A stack of five layers of electrons and holes

Fermions with the Coulomb interaction fill parallel planes, each with density 1/(πr_s²) and a neutralizing background in that plane, with no tunnelling. In Hartree units, we bound the ground-state energy per particle, ε, for d = 5, 8 and 20.

Layer | Height z | Charge | r_s | Flavours | Principal masses
1 | 0 | −1 | 15 | 2 | 1
2 | d | 1 | 20 | 4 | 1, 9
3 | 2d | −1 | 8 | 2 | 2, 8
4 | 4d | 1 | 8 | 2 | 2, 8
5 | 5d | −1 | 6 | 2 | 5, 45

Bounds on ε are rounded outwards (lower ones down, upper ones up). Gaps and the trial's gain come from the printed numbers.

A layer with ν flavours has kinetic energy at least t = 1/(ν m r_s²), and its Fermi sea has the exchange energy −8/(3π√ν r_s), with m the masses' geometric mean and exchange reduced by the ellipse. From above, each layer is independently a sea, a polarized sea or a crystal (a polarized determinant of Gaussians on a triangular lattice). Let x be its share of the particles.

Layer | Share x | t | Exchange | Best state | Kinetic | Potential
1 | 64/950 | 0.00222 | −0.0400 | crystal | 0.00890 | −0.0663
2 | 36/950 | 0.000208 | −0.0197 | crystal | 0.00385 | −0.0514
3 | 225/950 | 0.00195 | −0.0728 | crystal | 0.0116 | −0.1266
4 | 225/950 | 0.00195 | −0.0728 | crystal | 0.0116 | −0.1266
5 | 400/950 | 0.000926 | −0.0930 | crystal | 0.0101 | −0.1735
So Σxt = 0.0015 and ε ≤ −0.128.

From below (Onsager, Lieb–Narnhofer), smear each charge of layer i, and its background, over a ball of radius Rᵢ, and let zᵢⱼ be the layers' distances. By Newton's theorem that can only lower repulsion, and leaves attraction alone if Rᵢ + Rⱼ ≤ zᵢⱼ. The smeared energy is positive, once the self-energies 3x/(5R) are added. A sheet's potential is −2πn|z|, so unsmearing the backgrounds costs xᵢ⟨|zᵢⱼ + h − h′| − zᵢⱼ⟩/r_s,j² for each ordered pair of layers, h and h′ being heights in their balls. Within a layer that's 18xR/(35r_s²). For hollow shells 3/5 and 18/35 become 1/2 and 2/3.

d = 5 | 1 | 2 | 3 | 4 | 5
R | 3.62 | 1.38 | 3.62 | 2.23 | 2.77
R/r_s | 0.24 | 0.069 | 0.45 | 0.28 | 0.46
self-energy | 0.0112 | 0.0165 | 0.0393 | 0.0637 | 0.0912
own background | 0.0006 | 0.0001 | 0.0069 | 0.0042 | 0.0167
Opposite charges about touch for 1–2 (3.62 + 1.38 ≤ 5), 2–3 (1.38 + 3.62 ≤ 5) and 4–5 (2.23 + 2.77 ≤ 5). No two layers' balls overlap. So ε ≥ 0.0015 − 0.2219 − 0.0285, which certifies −0.249.

d = 8 | 1 | 2 | 3 | 4 | 5
R | 5.6 | 2.4 | 5.6 | 3.8 | 4.2
R/r_s | 0.37 | 0.12 | 0.70 | 0.48 | 0.70
self-energy | 0.0072 | 0.0095 | 0.0254 | 0.0374 | 0.0602
own background | 0.0009 | 0.0001 | 0.0107 | 0.0072 | 0.0253
Opposite charges about touch for 1–2 (5.6 + 2.4 ≤ 8), 2–3 (2.4 + 5.6 ≤ 8) and 4–5 (3.8 + 4.2 ≤ 8). No two layers' balls overlap. So ε ≥ 0.0015 − 0.1397 − 0.0442, which certifies −0.183.

d = 20 | 1 | 2 | 3 | 4 | 5
R | 10.6 | 9.4 | 8.6 | 8.6 | 6.5
R/r_s | 0.71 | 0.47 | 1.1 | 1.1 | 1.1
self-energy | 0.0038 | 0.0024 | 0.0165 | 0.0165 | 0.0389
own background | 0.0016 | 0.0005 | 0.0164 | 0.0164 | 0.0391
Opposite charges about touch for 1–2 (10.6 + 9.4 ≤ 20). No two layers' balls overlap. So ε ≥ 0.0015 − 0.0781 − 0.0740, which certifies −0.151.

ε ≥ | d = 5 | d = 8 | d = 20
equal shells | −0.232 (R = 2.5) | −0.176 (R = 4) | −0.160 (R = 6.2)
unequal shells | −0.221 | −0.172 | −0.156
unequal balls | −0.249 | −0.183 | −0.151
best gap/0.130, the trial's gain over Σxt | 72% | 34% | 18%